Building a superpotential for a power plus a logarithm in two dimensions, one function at a time

In the continuum in two dimensions, H = −∇² + V(r) (ħ = 1, mass ½), with V(r) = √r + 4 ln r. Bound the lowest level E with m = 0 and with |m| = 2 by factorizing H. Errors are relative to the kinetic energy.

Bounds are rounded outwards (lower ones down, upper ones up). Errors come from the printed numbers, unless stated otherwise.

For m = 0 and any φ(r), let A = d/dr − 1/(2r) + φ. On reduced radial functions H = A†A + L, where L = V + φ′ + φ/r − φ², so E ≥ inf L (Barta), as A†A ≥ 0. If the solution of Au = 0 has a finite norm and energy, it gives the upper bound ⟨L⟩. Maximizing inf L is a convex problem. Of 28 candidate terms, each step adds the one that does best and can be rounded and proved in interval arithmetic, with near ties going to the shorter formula. A few of the others, picked by rank, are compared with it, using unrounded and uncertified optima. The tables give each step's bounds, L at a few radii, and the time to round and prove the lower bound. Errors are measured from the middle of the node count's interval.

1. Alone, a constant leaves an error of 76%. Using 1/(2 + r) instead would make it 1.4 times as large, and using r^(1/4) instead would make it 1.4 times as large. With φ = 1.5, L = 1.5/r − 2.25 + √r + 4 ln r ≥ −1.58, tightest at r ≈ 0.35. Here u = √r exp(−1.5r).
2. Adding 1/(0.5 + r) removes 93% of the error. That gain would be 97% as large with e^(−2r), 80% with r e^(−0.25r²) and under 1% with 1/√r. With φ = 2.6 − 1.207/(0.5 + r), L = 2.6/r − 6.76 + √r + 4 ln r − 1.207/(r(0.5 + r)) + 6.2764/(0.5 + r) − 0.249849/(0.5 + r)² ≥ −0.03, tightest at r ≈ 0.084 and 0.61. Here u = √r (0.5 + r)^(1.207) exp(−2.6r).
3. Adding r/√(0.25 + r²) removes 75% of the error. That gain would be 64% as large with r e^(−2r), 52% with 1/(2 + r) and under 1% with 1/√r. With φ = 3.8 − 1.843/(0.5 + r) − 0.786r/√(0.25 + r²), L = 3.8/r − 14.44 + √r + 4 ln r − 1.572/√(0.25 + r²) + 5.9736r/√(0.25 + r²) − 1.843/(r(0.5 + r)) + 14.0068/(0.5 + r) − 0.617796r²/(0.25 + r²) − 2.897196r/((0.5 + r)√(0.25 + r²)) − 1.553649/(0.5 + r)² + 0.786r²/(0.25 + r²)^(3/2) ≥ 0.055, tightest at r ≈ 0.39 and 0.95.

A validated node count gives 0.083041 < E < 0.083042, with a kinetic energy near 2.19.
step | lower | error | upper | error | L(0.04) | L(0.25) | L(0.54) | L(0.97) | L(2) | time
1 | −1.58 | 76% | 0.32 | 11% | 22.57 | −1.30 | −1.20 | 0.16 | 2.69 | 4 ms
2 | −0.03 | 5.2% | 0.0869 | 0.18% | 0.45 | 0.08 | −0.02 | 0.09 | 0.96 | 20 ms
3 | 0.055 | 1.3% | 0.08323 | 0.0086% | 0.091 | 0.089 | 0.063 | 0.056 | 0.318 | 60 ms

Refitting without one term multiplies the final unrounded error by 12 (a constant), 11 (1/(0.5 + r)) and 4.0 (r/√(0.25 + r²)). At step 3 the dual optimum (uncertified), the lowest-energy distribution that these terms can't rule out, puts probabilities 0.046, 0.581 and 0.373 at r ≈ 0.0484, 0.387 and 0.954. Its ⟨r⟩ ≈ 0.583 and ⟨V⟩ ≈ −2.10 compare with the true 0.604 and −2.10.

For |m| = 2, L = V + φ′ + 5φ/r − φ².

1. Alone, a constant leaves an error of 17%. Using 1/(5 + r) instead would make it 1.6 times as large, and using r^(1/4) instead would make it 1.7 times as large. With φ = 1.5, L = 7.5/r − 2.25 + √r + 4 ln r ≥ 5.58, tightest at r ≈ 1.6. Here u = r^(5/2) exp(−1.5r).
2. Adding 1/(2 + r) removes 97% of the error. That gain would be 99.9% as large with e^(−0.5r). With φ = 2.9 − 5.288/(2 + r), L = 14.5/r − 8.41 + √r + 4 ln r − 26.44/(r(2 + r)) + 30.6704/(2 + r) − 22.674944/(2 + r)² ≥ 5.972, tightest at r ≈ 2.0. Here u = r^(5/2) (2 + r)^(5.288) exp(−2.9r).
3. Adding r/√(4 + r²) removes 89% of the error. That gain would be 73% as large with r e^(−0.5r). With φ = 3.85 − 7.293/(2 + r) − 0.6268r/√(4 + r²), L = 19.25/r − 14.8225 + √r + 4 ln r − 3.7608/√(4 + r²) + 4.82636r/√(4 + r²) − 36.465/(r(2 + r)) + 56.1561/(2 + r) − 0.39287824r²/(4 + r²) − 9.1425048r/((2 + r)√(4 + r²)) − 45.894849/(2 + r)² + 0.6268r²/(4 + r²)^(3/2) ≥ 5.9825, tightest at r ≈ 1.2 and 2.5.

A validated node count gives 5.98381797 < E < 5.98381798, with a kinetic energy near 2.34.
step | lower | error | upper | error | L(0.6) | L(1.2) | L(1.8) | L(2.6) | L(4) | time
1 | 5.58 | 17% | 6.066 | 3.5% | 8.98 | 5.82 | 5.61 | 6.07 | 7.17 | 4 ms
2 | 5.972 | 0.51% | 5.98405 | 0.0099% | 5.981 | 5.983 | 5.974 | 5.987 | 6.140 | 20 ms
3 | 5.9825 | 0.056% | 5.9838237 | 0.00024% | 5.9941 | 5.9826 | 5.9831 | 5.9827 | 6.0111 | 60 ms

At step 3 the dual optimum (uncertified), the lowest-energy distribution that these terms can't rule out, puts probabilities 0.47 and 0.53 at r ≈ 1.2 and 2.5. Its ⟨r⟩ ≈ 1.89 and ⟨V⟩ ≈ 3.64 compare with the true 1.89 and 3.65.

These factorizations alone put the excitation energy between 5.899 and 5.929.